Branching on symmetry in a 2-RDM bound: 4 electrons in 5 orbitals of the methaniminium ion with its C–N bond stretched to 2.60 Å

The methaniminium ion (CH₄N⁺, SMILES C=[NH2+]), with its C–N bond stretched from 1.26 to 2.60 Å. Bond lengths in Å: N–H6 1.02. We keep 4 electrons in 5 localized RHF/cc-pVDZ orbitals, and freeze the other 12. Filled in the mean field: 1 = σ(N–H6), 2 = σ(C–N). Empty: 3 = p(C), 4 = σ*(C–N), 5 = σ*(N–H6).

H = Σ h_pq E_pq + ½ Σ (pq|rs)(E_pq E_rs − δ_qr E_ps), where E_pq = a_p†a_q + b_p†b_q, and a and b annihilate up and down electrons. Our bounds are for this finite model, defined by these rounded integrals, with h_pq = h_qp, (pq|rs) = (qp|rs) = (rs|pq) and all others zero. All energies are in millihartree.
h11 = −2494, h22 = −1857, h33 = −1407, h44 = −1853, h55 = −1398, h12 = −10, h14 = 19, h15 = −171, h24 = 179, h25 = −24, h45 = 105
(11|11) = 782, (11|22) = 301, (11|33) = 183, (11|44) = 513, (11|55) = 662, (22|22) = 511, (22|33) = 456, (22|44) = 424, (22|55) = 268, (33|33) = 608, (33|44) = 314, (33|55) = 171, (44|44) = 583, (44|55) = 434, (55|55) = 655
(12|12) = 17, (14|14) = 51, (15|15) = 154, (23|23) = 53, (24|24) = 140, (25|25) = 12, (34|34) = 13, (45|45) = 25
(11|12) = −26, (11|14) = 21, (11|15) = 82, (11|24) = −144, (11|25) = 33, (11|45) = 19, (22|12) = 19, (22|14) = −20, (22|15) = 44, (22|24) = 81, (22|25) = −24, (22|45) = −15, (33|12) = 13, (33|14) = −11, (33|15) = 16, (33|24) = 136, (33|25) = −28, (33|45) = −20, (44|12) = 14, (44|14) = −15, (44|15) = 122, (44|24) = −92, (44|25) = −6, (44|45) = 12, (55|12) = −30, (55|14) = 19, (55|15) = −6, (55|24) = −114, (55|25) = 40, (55|45) = 19
(12|14) = −27, (12|15) = 19, (12|24) = 1, (12|25) = −1, (12|45) = −13, (14|15) = −10, (14|24) = 3, (14|25) = −7, (14|45) = 28, (15|24) = −45, (15|25) = −15, (15|45) = 6, (23|34) = 24, (23|35) = −4, (24|25) = −17, (24|45) = −17, (25|45) = −7, (34|35) = −2

We want a narrow window on the energy E of the lowest singlet. Does symmetry help more than further positivity conditions? The variational 2-RDM (two-electron reduced density matrix) lower bound, or bootstrap, is a semidefinite program. Its unknowns are the one- and two-body moments (expectation values), and it minimizes ⟨H⟩ under conditions that the true state meets. The moments that it finds, the minimizer, need not be those of any state. They can be taken real, and averaged over spin rotations and the changes of orbitals' signs that leave H unchanged. We start with the sum rules ⟨N⟩ = 4, ⟨E_pq N⟩ = 4⟨E_pq⟩ and ⟨S²⟩ = 0, and with ⟨O†O⟩ ≥ 0 for every O that removes two electrons (the P condition), adds two (Q) or moves one (G). Our plan from the start is to branch on a symmetry. In the first step we compare that with some cheap conditions, and then we set a target for the gap. At each later step we try further conditions, going on to larger ones, up to a limit, if none gains much. We shortlist them by their results, and from that list keep the cheapest that meets the target, or else the cheapest that gains at least half as much as the best.

For orbital 1, say, α1 = a1†a1, β1 = b1†b1, α1′ = 1 − α1, n1 = E11, m1 = 2 − n1, S1 is its spin, and z1 and s1 project on zero and single occupation. A configuration lists the number of electrons in each orbital. The upper bound comes from a trial state, here the lowest singlet eigenvector, at −6290.889. Its main configurations, with their weights rounded down, are 22000 93.3%, 20020 3.5%, 21010 1.0%, 02002 0.58%, 20200 0.58%, 11011 0.29%. Numbers are computed in floating point unless they are called proved. Proved bounds are rounded outwards. Unproved energies and gains can be off by 1 in their last digit, as we round them so that they add up. Working uses the printed numbers, an expectation value given without working uses the unrounded moments, and a 0 may be a small number rounded.

Step 1. P, Q and G give −6294.088, which leaves a gap of 3.199. We show a few of the moments, rounded, in units of 10⁻⁴. We mostly pick ones that differ a lot from the trial state's, or that a test below depends on.
moment | meaning | trial state | minimizer
n3 | electrons in p(C) | 118 | 196
z1 | σ(N–H6) empty | 76 | 107
m1m2 | holes in σ(N–H6) times holes in σ(C–N) | 58 | 268
m1n4 | holes in σ(N–H6) times electrons in σ*(C–N) | 104 | 297
S1·S4 | spin correlation of σ(N–H6) and σ*(C–N) | 6 | 31
E42 | an electron from σ(C–N) to σ*(C–N) | −1111 | −1031
E41² | a pair from σ(N–H6) to σ*(C–N) | −622 | −1001
Against the trial state, the minimizer changes the terms of H that move no electrons by +4.97. Among the others, it saves most on moving an electron from σ(C–N) to σ*(C–N) (−2.58), then a pair from σ(N–H6) to σ*(C–N) (−1.93), then a pair from σ(N–H6) to σ*(N–H6) (−1.91).
With K = n3 + n4 + n5 electrons excited, ⟨K(K − 1)⟩/⟨K⟩ would be 1 for double excitations alone. It is 0.95 in the trial state and 1.21 in the minimizer, whose excitations come in larger bunches.

To find the numbered tests, we scan thousands of simple inequalities at the minimizer, and pick a few that it breaks, favouring short ones with a large estimated gain. For contrast, we sometimes add one that it meets.

(1) The spin of σ*(C–N) can couple to σ(N–H6) only while that holds one electron, and S1·S4 is −¾ in a singlet and ¼ in a triplet. So S1·S4 ≤ ¼ s1.
⟨¼ s1 − S1·S4⟩ = ¼(54) − 31 = −17.5, which is impossible. The trial state gives 4.2.

Erdahl's T1 condition is ⟨O†O + OO†⟩ ≥ 0 for any sum O of products of three annihilators. The three-body terms cancel. T2 is like T1, but for products of a creator followed by two annihilators. T2′ extends T2 by letting each of its two squares add its own single annihilators, on any of the same orbitals, to O. Braces limit O to some orbitals. Three sets in braces give the orbitals for each of O's three factors. Doublet or quartet limits O to that spin. We can ask that a few orbitals have a positive reduced density matrix, with only the electron numbers and spins that the other orbitals can complete. Its higher moments are new unknowns, shared with any other condition on those orbitals.
A condition's cost is its number of Lagrange multipliers: one for an equation or inequality, and r(r + 1)/2 for each spin block with r rows, which makes 1000 for P, Q and G. Its least eigenvalue is that of its matrix at the current minimizer, in the moments' units, with a row for each distinct product of operators. Its gain is the rise in the bound when we add it and solve again. A density matrix has a row for each allowed state. Higher moments are chosen to make the least eigenvalue as large as possible, even where kept conditions share them.
To search for good orbitals for a type of condition, we estimate the gains of many choices, solve with up to three of the most promising, and list the best. Other candidates may just take the orbitals of a numbered test. In all we solve with 10 conditions, and list 5.
condition | cost | least eigenvalue | gain
density matrix of {1,4} | 15 | −9.0 | 0.290
quartet T2 on {1,2,4} | 45 | −31 | 0.682
T1 on {1,2,4}{2,4,5}{2,4,5} | 163 | −51 | 1.674
T2′ on {1,2,4}†{1}{2,4} | 192 | −33 | 0.570
T1 on {1,2,4,5} | 220 | −52 | 2.439

Now consider symmetry. Every term of H changes the number of electrons in {3} by an even amount, so an eigenstate can be taken to have a definite parity there, which is that of the number of singly occupied orbitals.
{3} is even in the trial state, which requires −s3 = 0. The minimizer has ⟨−s3⟩ = −53, which shows that it mixes in the other parity.

We can add the density matrix of such a set with both parities, or branch: solve once with only its even states and once with only its odd ones, and take the lower of the two bounds.
orbitals | both parities | even | odd | gain
{3} | −6294.088 | −6293.669 | −6059.266 | 0.419
As planned, we branch on {3}, which gains less than the best of the conditions above, even though we put a low cap on their cost. Adding all of T1 instead would gain 2.830 at a cost of 875. The odd branch is already above the trial state, so only the even one needs more work, and its gap is 2.780. We set a target of 0.4. From now on, a density matrix keeps only the states that can occur in that branch.

Step 2.
moment | meaning | trial state | minimizer
z1 | σ(N–H6) empty | 76 | 99
m1m2 | holes in σ(N–H6) times holes in σ(C–N) | 58 | 203
m1n4 | holes in σ(N–H6) times electrons in σ*(C–N) | 104 | 235
S1·S4 | spin correlation of σ(N–H6) and σ*(C–N) | 6 | 20
E42 | an electron from σ(C–N) to σ*(C–N) | −1111 | −1071
⟨K(K − 1)⟩/⟨K⟩ is 1.15, against 0.95 in the trial state.

The negative eigenvalues of the whole T1 matrix, over spin orbitals, add up to −376 in those units, with most weight on products of the orbitals 145 (19%), 224 (17%), 223 (10%) and 124 (10%). Those of T2 add up to −2059, led by 2†15 (8%), 2†14 (7%), 4†24 (6%) and 4†15 (5%).

(2) Let T = S1 + S2 + S3, the spin of σ(N–H6), σ(C–N) and p(C), and X = s2 − s1 − s3. If just 2 is singly occupied, X = 1 and a spin is left over, so T² ≥ ¾. Otherwise X ≤ 0. So T² ≥ ¾X.
⟨T² − ¾X⟩ = ⟨(3/2) s1 + (3/2) s3 + 2 S1·S2 + 2 S1·S3 + 2 S2·S3⟩ = (3/2)(41) + (3/2)(0) + 2(−27) + 2(0) + 2(0) = 7.5, so it holds. The trial state gives 36.

(3) W = S1·S5 − 2 S1·S4 vanishes unless σ(N–H6) has an unpaired electron. If only orbital 5 has one too, W ≥ −¾, and if only 4 has, W ≥ −½. If both have, W is −¼ in the quartet and ¼ ± ½√7 in the doublets. So, rounding down, W ≥ −(9/8) s1.
⟨(9/8) s1 + S1·S5 − 2 S1·S4⟩ = (9/8)(41) + (−24) − 2(20) ≈ −17.9, which is impossible. The trial state gives 10.3. Mixing in 17.9/28.2 ≈ 63% of the trial state would repair it, so alone it can close at most that much of the gap.

(4) This tests the amplitude for moving an electron from σ(C–N) to σ*(C–N) with the T1 operators u = a1b4a5, v = a1b2a5 and w = a1a4b5, writing (u,v) for ⟨u†v + vu†⟩.
(u,u) = ⟨α1β4α5 + α1′β4′α5′⟩ = ⟨α1′ − α1′β4 − α1′α5 + β4α5⟩ = 119 − 65 − 98 + 55 = 11
(v,v) = ⟨α1β2α5 + α1′β2′α5′⟩ = ⟨α5 + α1′β2′ − α1′α5 − β2′α5⟩ = 114 + 60 − 98 − 49 = 27
(w,w) = ⟨α1α4β5 + α1′α4′β5′⟩ = ⟨α1′ − α1′α4 − α1′β5 + α4β5⟩ = 119 − 52 − 82 + 55 = 40
(u,v) = ⟨−b4†b2α1′ + b4†b2α5⟩ = −(−23) + (−2) = 21
(u,w) = ⟨−a4†b5†b4a5⟩ = −23
(v,w) = ⟨−a4†b5†b2a5⟩ = −3
For O = 2u − v + w, (O,O) = 4(11) + 27 + 40 − 4(21) + 4(−23) − 2(−3) = −59, which is impossible. The trial state gives 7.5.

A triangle inequality says that the probabilities of an occupation pattern on three spin orbitals and of its opposite have a nonnegative sum.
We solve with 17 conditions, and list 11.
condition | cost | least eigenvalue | gain
(4) alone | 1 | – | 0.409
(3) alone | 1 | – | 0.103
T1 on {1}{5}{2,4} | 13 | −25 | 0.439
(2) for every choice of orbitals | 30 | – | 0.000
quartet T2 on {2,4,5} | 45 | −20 | 0.993
quartet T2 on {1,2}†{1,4,5}{2,4,5} | 78 | −19 | 1.292
density matrix of {1,4,5} | 85 | −3.5 | 1.105
density matrix of {1,2,4} | 85 | −4.7 | 1.135
T1 on {1,5}{1,2,4}{2,4,5} | 181 | −36 | 2.019
T1 on {1,2,4,5} | 220 | −37 | 2.039
all triangle inequalities | 240 | 0 | 0.000
We keep quartet T2 on {1,2}†{1,4,5}{2,4,5}, and the gap falls to 1.488.

Step 3.
moment | meaning | trial state | minimizer
m1m2 | holes in σ(N–H6) times holes in σ(C–N) | 58 | 142
m1n4 | holes in σ(N–H6) times electrons in σ*(C–N) | 104 | 188
m1n5 | holes in σ(N–H6) times electrons in σ*(N–H6) | 298 | 343
E32² | a pair from σ(C–N) to p(C) | −1484 | −1669
E41² | a pair from σ(N–H6) to σ*(C–N) | −622 | −826

The negative eigenvalues of T1 add up to −226, led by 145 (17%), 224 (16%), 223 (12%) and 124 (10%). Those of T2 add up to −1308, led by 2†15 (7%), 5†24 (7%), 4†15 (6%) and 4†24 (6%).

(5) This tests the amplitude for moving a pair from σ(C–N) to p(C) with the T1 operators u = a2b2a4, v = a1b1a5, w = a3b3a4 and x = a4b4a5.
(u,u) = ⟨α2β2α4 + α2′β2′α4′⟩ = ⟨α4 + α2′β2′ − α2′α4 − β2′α4⟩ = 90
(v,v) = ⟨α1β1α5 + α1′β1′α5′⟩ = ⟨α5 + α1′β1′ − α1′α5 − β1′α5⟩ = 30
(w,w) = ⟨α3β3α4 + α3′β3′α4′⟩ = ⟨1 − α3 − β3 − α4 + α3β3 + α3α4 + β3α4⟩ = 9479
(x,x) = ⟨α4β4α5 + α4′β4′α5′⟩ = ⟨1 − α4 − β4 − α5 + α4β4 + α4α5 + β4α5⟩ = 9433
(u,v) = 0
(u,w) = ⟨a3†b3†b2a2⟩ = −835
(u,x) = ⟨−a5†b4†b2a2⟩ = −379
(v,w) = 0
(v,x) = ⟨a4†b4†b1a1⟩ = −413
(w,x) = ⟨−a5†b4†b3a3⟩ = 30
For O = 13u + 9v + w + x, (O,O) = 169(90) + 81(30) + 9479 + 9433 + 234(0) + 26(−835) + 26(−379) + 18(0) + 18(−413) + 2(30) = −2386, which is impossible. The trial state gives 1640. So alone it can close at most 2386/4026 ≈ 59% of the gap.

(6) This tests the amplitude for moving a pair from σ(N–H6) to σ*(C–N) with the T2 operators u = b4†a1a5, v = b2†a1a5, w = b1†a2a5 and x = b1†a4a5.
(u,u) = ⟨α1β4′α5 + α1′β4α5′⟩ = ⟨α5 + α1′β4 − α1′α5 − β4α5⟩ = 18
(v,v) = ⟨α1β2′α5 + α1′β2α5′⟩ = ⟨α1′ − α1′β2′ − α1′α5 + β2′α5⟩ = 20
(w,w) = ⟨β1′α2α5 + β1α2′α5′⟩ = ⟨α2′ − β1′α2′ + β1′α5 − α2′α5⟩ = 519
(x,x) = ⟨β1′α4α5 + β1α4′α5′⟩ = ⟨1 − β1′ − α4 − α5 + β1′α4 + β1′α5 + α4α5⟩ = 9474
(u,v) = ⟨b4†b2α1′ − b4†b2α5⟩ = −16
(u,w) = ⟨−a2†b4†b1a1⟩ = 23
(u,x) = ⟨−a4†b4†b1a1⟩ = 413
(v,w) = ⟨−a2†b2†b1a1⟩ = −77
(v,x) = ⟨−a4†b2†b1a1⟩ = 23
(w,x) = ⟨−a4†a2 + a4†a2β1′ + a4†a2α5⟩ = 496
For O = 20u + 15v + 2w − x, (O,O) = 400(18) + 225(20) + 4(519) + 9474 + 600(−16) + 80(23) − 40(413) + 60(−77) − 30(23) − 4(496) = −8324, which is impossible. The trial state gives 1839.

We solve with 13 conditions, and list 7.
condition | cost | least eigenvalue | gain
(5) alone | 1 | – | 0.152
(5) with any coefficients | 10 | −10 | 0.235
quartet T2 on {2,4,5} | 45 | −13 | 0.243
quartet T2 on {1,5}†{1,4,5}{2,4,5} | 78 | −9.3 | 0.405
T2 on {1,2,4}†{5}{1,2,4} | 216 | −14 | 0.437
T1 on {1,2,4,5} | 220 | −21 | 0.979
density matrix of {1,2,4,5} | 265 | −5.3 | 1.477
We keep the density matrix of {1,2,4,5}, and the gap falls to 0.011.

That meets the target. Without branching, the same additions and the density matrix of {3} with both parities would leave 0.011. For comparison, the even branch would leave 0.325 with all of T1 at a cost of 875, or 0.005 with all of T2′ at a cost of 10455.

For the conditions that we kept, the Lagrange multipliers write H as a constant plus terms with nonnegative expectation values (a sum-of-squares certificate, too long to print). Rounding them and the trial state, checking in exact arithmetic and rounding the result outwards proves that the odd branch is at least −6059.267, and that −6290.901 ≤ E ≤ −6290.889.
Evaluating the certificate in the trial state shows where the remaining gap is, rounded so as to add up: 0.004 in P, 0.003 in G and 0.004 in the density matrix of {1,2,4,5}. The other conditions have under 0.001 each.